Order of two Bloch levels at N in a body-centred cubic lattice with space group I4̄3m

A particle in the infinite continuum has H = −∇² + V, with

V = 0.8 C₁ + 1.5 C₂
C₁ = cos(x + y) + cos(x − y) + cyclic
C₂ = sin 2x sin y sin z + cyclic

Lengths are in units of a/2π and energies of (2πħ/a)²/2m, for a cube of side a. Reciprocal vectors G = (h, j, l) have integer entries with h + j + l even, and |G|² = h² + j² + l².

At Bloch vector k = (1/2, 1/2, 0), sector A is even under (x, y, z) → (−x, −y, z) and (y, x, z). Sector B is even under (y, x, z), and odd under (−y, −x, z). Bound their lowest levels, E_A and E_B, and Δ = E_B − E_A. “+ cyclic” adds the two images, under x → y → z → x, of all the terms before it in its sum.

Bounds are rounded outwards (lower ones down, upper ones up), and each term in a sum's upper bound is rounded up. Percentages, and bounds on Δ for this V, come from the printed numbers.

Term by term V ≥ −(0.8×6 + 1.5×3) = −9.3, and subdividing the cell proves V ≥ v = −2.02.

Sector A has symmetrized waves of kinetic energy 0.5, 1.5, 1.5, …, of which twelve are needed.

function | kinetic energy t | mean square
f₁ = cos(x/2 + y/2) | 0.5 | 1/2
f₂ = cos(x/2 − y/2) cos z | 1.5 | 1/4
f₃ = cos(3x/2 − y/2) + cos(x/2 − 3y/2) | 2.5 | 1
f₄ = cos(3x/2 + y/2) cos z + cos(x/2 + 3y/2) cos z | 3.5 | 1/2
f₅ = cos(3x/2 + y/2) sin z + cos(x/2 + 3y/2) sin z | 3.5 | 1/2
f₆ = cos(3x/2 + 3y/2) | 4.5 | 1/2
f₇ = cos(x/2 + y/2) sin 2z | 4.5 | 1/4
f₈ = cos(3x/2 − 3y/2) sin z | 5.5 | 1/4
f₉ = cos(3x/2 − y/2) sin 2z + cos(x/2 − 3y/2) sin 2z | 6.5 | 1/2
f₁₀ = cos(5x/2 − y/2) sin z + cos(x/2 − 5y/2) sin z | 7.5 | 1/2
f₁₁ = cos(3x/2 + 3y/2) sin 2z | 8.5 | 1/4
f₁₂ = cos(5x/2 + 3y/2) sin z + cos(3x/2 + 5y/2) sin z | 9.5 | 1/2

C₁f₁ = (1/2) f₁ + 2 f₂ + (1/2) f₃ + f₄ + (1/2) f₆
C₂f₁ = −(1/4) f₅ − (1/4) f₇ + (1/2) f₈ + (1/4) f₉ + (1/4) f₁₀ − (1/4) f₁₁ − (1/4) f₁₂
Vf₁ = 0.4 f₁ + 1.6 f₂ + 0.4 f₃ + 0.8 f₄ − 0.375 f₅ + 0.4 f₆ − 0.375 f₇ + 0.75 f₈ + 0.375 f₉ + 0.375 f₁₀ − 0.375 f₁₁ − 0.375 f₁₂

So f₁ has energy θ = 0.5 + 0.4 = 0.9, and squared couplings (after normalization) w₂ = 1.6²/2 = 1.28, w₃ = 0.4²×2 = 0.32, w₄ = 0.8² = 0.64, w₅ = 0.375² = 0.140625, w₆ = 0.4² = 0.16, w₇ = 0.375²/2 = 0.0703125, w₈ = 0.75²/2 = 0.28125, w₉ = 0.375² = 0.140625, w₁₀ = 0.375² = 0.140625, w₁₁ = 0.375²/2 = 0.0703125 and w₁₂ = 0.375² = 0.140625. W = V − v is nonnegative with mean 2.42 in f₁, so Cauchy–Schwarz gives W ≥ |Wf₁⟩⟨Wf₁|/⟨f₁, Wf₁⟩ (Aronszajn). This rank-one term lifts the lowest level of −∇² + v from −1.52 to at least E, for any E between that and the next level, −0.52, at which Σ w/(t + v − E) ≤ 2.42²/(E + 1.52) − 2.42. At E = −0.79 the left side is 1.28/0.27 + 0.32/1.27 + 0.780625/2.27 + 0.2303125/3.27 + 0.28125/4.27 + 0.140625/5.27 + 0.140625/6.27 + 0.0703125/7.27 + 0.140625/8.27 ≤ 4.741 + 0.252 + 0.344 + 0.071 + 0.066 + 0.027 + 0.023 + 0.010 + 0.018 = 5.552 and the right is at least 5.602, so E_A ≥ −0.79. V averages 0.4 in f₂, so f₁ + u f₂ has energy (0.9 + 1.6 u + 0.95 u²)/(1 + 0.5 u²), and u = −0.92 gives E_A ≤ 0.17.

Sector B starts at t = 0.5, 2.5, 3.5, …, of which ten are needed.

function | t | mean square
g₁ = sin(x/2 + y/2) | 0.5 | 1/2
g₂ = sin(3x/2 − y/2) − sin(x/2 − 3y/2) | 2.5 | 1
g₃ = sin(3x/2 + y/2) sin z + sin(x/2 + 3y/2) sin z | 3.5 | 1/2
g₄ = sin(3x/2 + y/2) cos z + sin(x/2 + 3y/2) cos z | 3.5 | 1/2
g₅ = sin(3x/2 + 3y/2) | 4.5 | 1/2
g₆ = sin(x/2 + y/2) sin 2z | 4.5 | 1/4
g₇ = sin(3x/2 − y/2) sin 2z − sin(x/2 − 3y/2) sin 2z | 6.5 | 1/2
g₈ = sin(5x/2 − y/2) sin z − sin(x/2 − 5y/2) sin z | 7.5 | 1/2
g₉ = sin(3x/2 + 3y/2) sin 2z | 8.5 | 1/4
g₁₀ = sin(5x/2 + 3y/2) sin z + sin(3x/2 + 5y/2) sin z | 9.5 | 1/2

C₁g₁ = −(1/2) g₁ + (1/2) g₂ + g₄ + (1/2) g₅
C₂g₁ = (1/4) g₃ + (1/4) g₆ + (1/4) g₇ + (1/4) g₈ − (1/4) g₉ − (1/4) g₁₀
Vg₁ = −0.4 g₁ + 0.4 g₂ + 0.375 g₃ + 0.8 g₄ + 0.4 g₅ + 0.375 g₆ + 0.375 g₇ + 0.375 g₈ − 0.375 g₉ − 0.375 g₁₀

Here θ = 0.5 − 0.4 = 0.1, and w₂ = 0.4²×2 = 0.32, w₃ = 0.375² = 0.140625, w₄ = 0.8² = 0.64, w₅ = 0.4² = 0.16, w₆ = 0.375²/2 = 0.0703125, w₇ = 0.375² = 0.140625, w₈ = 0.375² = 0.140625, w₉ = 0.375²/2 = 0.0703125 and w₁₀ = 0.375² = 0.140625. Now W has mean 1.62, and E = −0.48 lies between −1.52 and 0.48. The sum is 0.32/0.96 + 0.780625/1.96 + 0.2303125/2.96 + 0.140625/4.96 + 0.140625/5.96 + 0.0703125/6.96 + 0.140625/7.96 ≤ 0.334 + 0.399 + 0.078 + 0.029 + 0.024 + 0.011 + 0.018 = 0.893, against 1.62²/1.04 − 1.62 ≥ 0.903, so E_B ≥ −0.48. V averages 0.4 in g₄, so g₁ + u g₄ has energy (0.1 + 1.6 u + 3.9 u²)/(1 + u²), and u = −0.2 gives E_B ≤ −0.06.

So far −0.65 ≤ Δ ≤ 0.73, which leaves the order open. Now let P project on a sector's n functions of least kinetic energy, listed above or not. Ritz's upper bound ignores the rest. Schur's lower bound keeps the couplings to them, but lowers V to −2.02 among them. Aronszajn's lowers W = V + 2.02 ≥ 0 to WP(PWP)⁻¹PW, and also bounds the second level, which Temple's inequality needs.

sector | n | Ritz (upper) | Schur | Aronszajn | Temple | (upper − best lower)/splitting | time
A | 1 | 0.90 | −1.33 | −0.79 | no bound | 781% | 4 ms
A | 3 | 0.16 | −0.26 | −0.13 | −6.13 | 134% | 5 ms
A | 9 | 0.052 | −0.058 | −0.041 | −0.367 | 43% | 5 ms
A | 23 | −0.0072 | −0.0163 | −0.0157 | −0.0795 | 3.9% | 7 ms
A | 55 | −0.01417 | −0.01441 | −0.01440 | −0.01763 | 0.11% | 13 ms
A | 124 | −0.0143707 | −0.0143729 | −0.0143729 | −0.0144283 | 0.0010% | 49 ms
B | 1 | 0.10 | −0.69 | −0.48 | −3.06 | 268% | 4 ms
B | 4 | −0.165 | −0.263 | −0.256 | −0.434 | 42% | 5 ms
B | 10 | −0.199 | −0.243 | −0.239 | −0.353 | 18% | 6 ms
B | 25 | −0.2294 | −0.2311 | −0.2311 | −0.2413 | 0.79% | 8 ms
B | 59 | −0.230768 | −0.230816 | −0.230815 | −0.231358 | 0.022% | 17 ms
B | 131 | −0.23081024 | −0.23081062 | −0.23081062 | −0.23081793 | 0.00018% | 54 ms

Hence −0.21643992 ≤ Δ ≤ −0.21643734, and B is lower. Among all the levels at this k (uncertified), E_A is band 2 and E_B is band 1.

First-order perturbation theory gives Δ = −0.8. Second order gives 0.9 − 1.28/1 − 0.32/2 − 0.780625/3 − 0.2303125/4 − 0.28125/5 − 0.140625/6 − 0.140625/7 − 0.0703125/8 − 0.140625/9 ≈ −0.982 for A, which is provably too low, by about 447% of |Δ|. For B it gives 0.1 − 0.32/2 − 0.780625/3 − 0.2303125/4 − 0.140625/6 − 0.140625/7 − 0.0703125/8 − 0.140625/9 ≈ −0.446, which is provably too low, by about 99% of |Δ|.

By Hellmann–Feynman, ⟨C⟩ is a level's slope in that term's amplitude. The means in the converged states are uncertified, and the last column is proved.

term | mean in f₁ | in state A | in g₁ | in state B | Δ without the term
C₁ | 1/2 | −0.98 | −1/2 | −1.03 | [0.0532, 0.0533]
C₂ | 0 | −0.08 | 0 | −0.07 | [−0.223, −0.222]

Removing C₁ reverses the order.